The order of the low levels of two electrons on three charges 2/3 (isosceles triangle with apex angle 120°, R = 2 bohr)

Two electrons move in the continuum around fixed point charges: X(1) and X(3) are each a distance R from X(2), at an angle of 120°, where R = 2. In atomic units Ĥ = h₁ + h₂ + 1/r₁₂, with h = −∇²/2 − (2/3)/r_X(1) − (2/3)/r_X(2) − (2/3)/r_X(3). Energies omit the Coulomb energy among the centres, 2·(4/9)/2 + (4/9)/3.464 ≈ 0.573. The point group is C2v, with X(1) at (0, 1.73, −0.33), X(2) at (0, 0, 0.67) and X(3) at (0, −1.73, −0.33). Levels are numbered 1¹A₁, 2¹A₁, … in each sector. How much of their order can be proved?

Bounds are rounded outwards (lower ones down, upper ones up). Gaps come from the printed numbers.

The states of h below −0.095 are counted by the eigenvalues above 1 of its Birman–Schwinger kernel. Expanding that in 1518 Sturmians, with a bound on the rest, shows that eigenvalue number 31 is at most 0.958, so there are only 30: 13×a₁ + 7×b₂ + 7×b₁ + 3×a₂. Gaussian orbitals |i⟩ approximate those, and 5×a₁ + 2×b₂ + a₂ + 2×b₁ more allow for correlation. Bounds on their residuals prove h ≥ Σ eᵢ|i⟩⟨i| − 0.095(1 − P), where P projects on all 40. These are the main ones used below, with their radius about the centre of charge, their mean inverse distance from each kind of centre (which shows where they sit) and their e:

orbital | √⟨r²⟩ | ⟨1/r_X(1)⟩ | ⟨1/r_X(2)⟩ | e
1a₁ | 1.88 | 0.56 | 0.78 | −0.8773
1b₂ | 2.73 | 0.58 | 0.43 | −0.5710
2a₁ | 3.27 | 0.36 | 0.46 | −0.4240
1b₁ | 3.57 | 0.32 | 0.36 | −0.3878
3a₁ | 4.8 | 0.26 | 0.33 | −0.3256

Without repulsion a configuration has its bare energy, the sum of its e. A state with an electron outside P is only known to lie above −0.8773 − 0.095 = −0.9723, a ceiling on every bound from these orbitals. Bazley's projection restores part of the repulsion: by Cauchy–Schwarz, 1/r₁₂ is at least the operator that is (Q r₁₂ Q)⁻¹ on a set Q of configurations and 0 elsewhere, so that replacement lowers every level. Here Q holds all 1600 products, and the true Ĥ in the same space gives upper bounds (25 s). Each gap is relative to the level's distance below the one-electron ion at −0.877.

level | leading configuration (uncertified) | its bare energy | lower | upper | gap
1¹A₁ | (1a₁)² 88% | −0.8773 − 0.8773 = −1.7546 | −1.308 | −1.295 | 3.1%
1³B₂ | 1a₁ 1b₂ 95% | −0.8773 − 0.5710 = −1.4483 | −1.150 | −1.145 | 1.9%
1¹B₂ | 1a₁ 1b₂ 68% | −0.8773 − 0.5710 = −1.4483 | −1.044 | −1.032 | 7.7%
1³A₁ | 1a₁ 2a₁ 82% | −0.8773 − 0.4240 = −1.3013 | −1.028 | −1.024 | 2.7%
1³B₁ | 1a₁ 1b₁ 80% | −0.8773 − 0.3878 = −1.2651 | −1.008 | −1.005 | 2.3%
2³A₁ | 1a₁ 3a₁ 76% | −0.8773 − 0.3256 = −1.2029 | −0.997 | −0.995 | 1.7%
2¹A₁ | 1a₁ 2a₁ 53% | −0.8773 − 0.4240 = −1.3013 | −0.994 | −0.989 | 4.5%
1¹B₁ | 1a₁ 1b₁ 59% | −0.8773 − 0.3878 = −1.2651 | −0.988 | −0.984 | 3.7%
3¹A₁ | 1a₁ 3a₁ 52% | −0.8773 − 0.3256 = −1.2029 | −0.982 | −0.977 | 5.0%

The same calculation puts every other level at −0.973 or above, so exactly 5·1 + 4·3 = 17 states lie lower, counting each level's spin and spatial degeneracy. The proved order is 1¹A₁ < 1³B₂ < 1¹B₂ < 1³A₁ < 1³B₁ < 2³A₁ < 2¹A₁ < 1¹B₁ < 3¹A₁. Repulsion puts 2³A₁ below 2¹A₁, although 1a₁ 3a₁ starts 0.0984 above 1a₁ 2a₁.

Separate Temple–Lehmann bounds with correlated Gaussians narrow 1¹A₁ to [−1.29724626, −1.29724403], 1³B₂ to [−1.14655274, −1.14654829], 1¹B₂ to [−1.0347790, −1.0347522], 1³A₁ to [−1.02568, −1.02536] and 2³A₁ to [−0.99591, −0.99544].

Where one configuration makes up at least half of both a triplet and a singlet of the same symmetry, the best of these enclosures test Hund's rule. The means are those of the pure configuration in each spin:

configuration | levels | ⟨r₁₂⟩ | ⟨1/r₁₂⟩ | singlet − triplet | lower level
1a₁ 1b₂ | 1³B₂, 1¹B₂ | 3.55, 2.53 | 0.325, 0.525 | [0.11176929, 0.11180054] | triplet
1a₁ 2a₁ | 1³A₁, 2¹A₁ | 3.75, 3.19 | 0.312, 0.425 | [0.03136, 0.03668] | triplet
1a₁ 1b₁ | 1³B₁, 1¹B₁ | 3.95, 3.50 | 0.296, 0.372 | [0.017, 0.024] | triplet
1a₁ 3a₁ | 2³A₁, 3¹A₁ | 4.85, 4.72 | 0.241, 0.301 | [0.01344, 0.01891] | triplet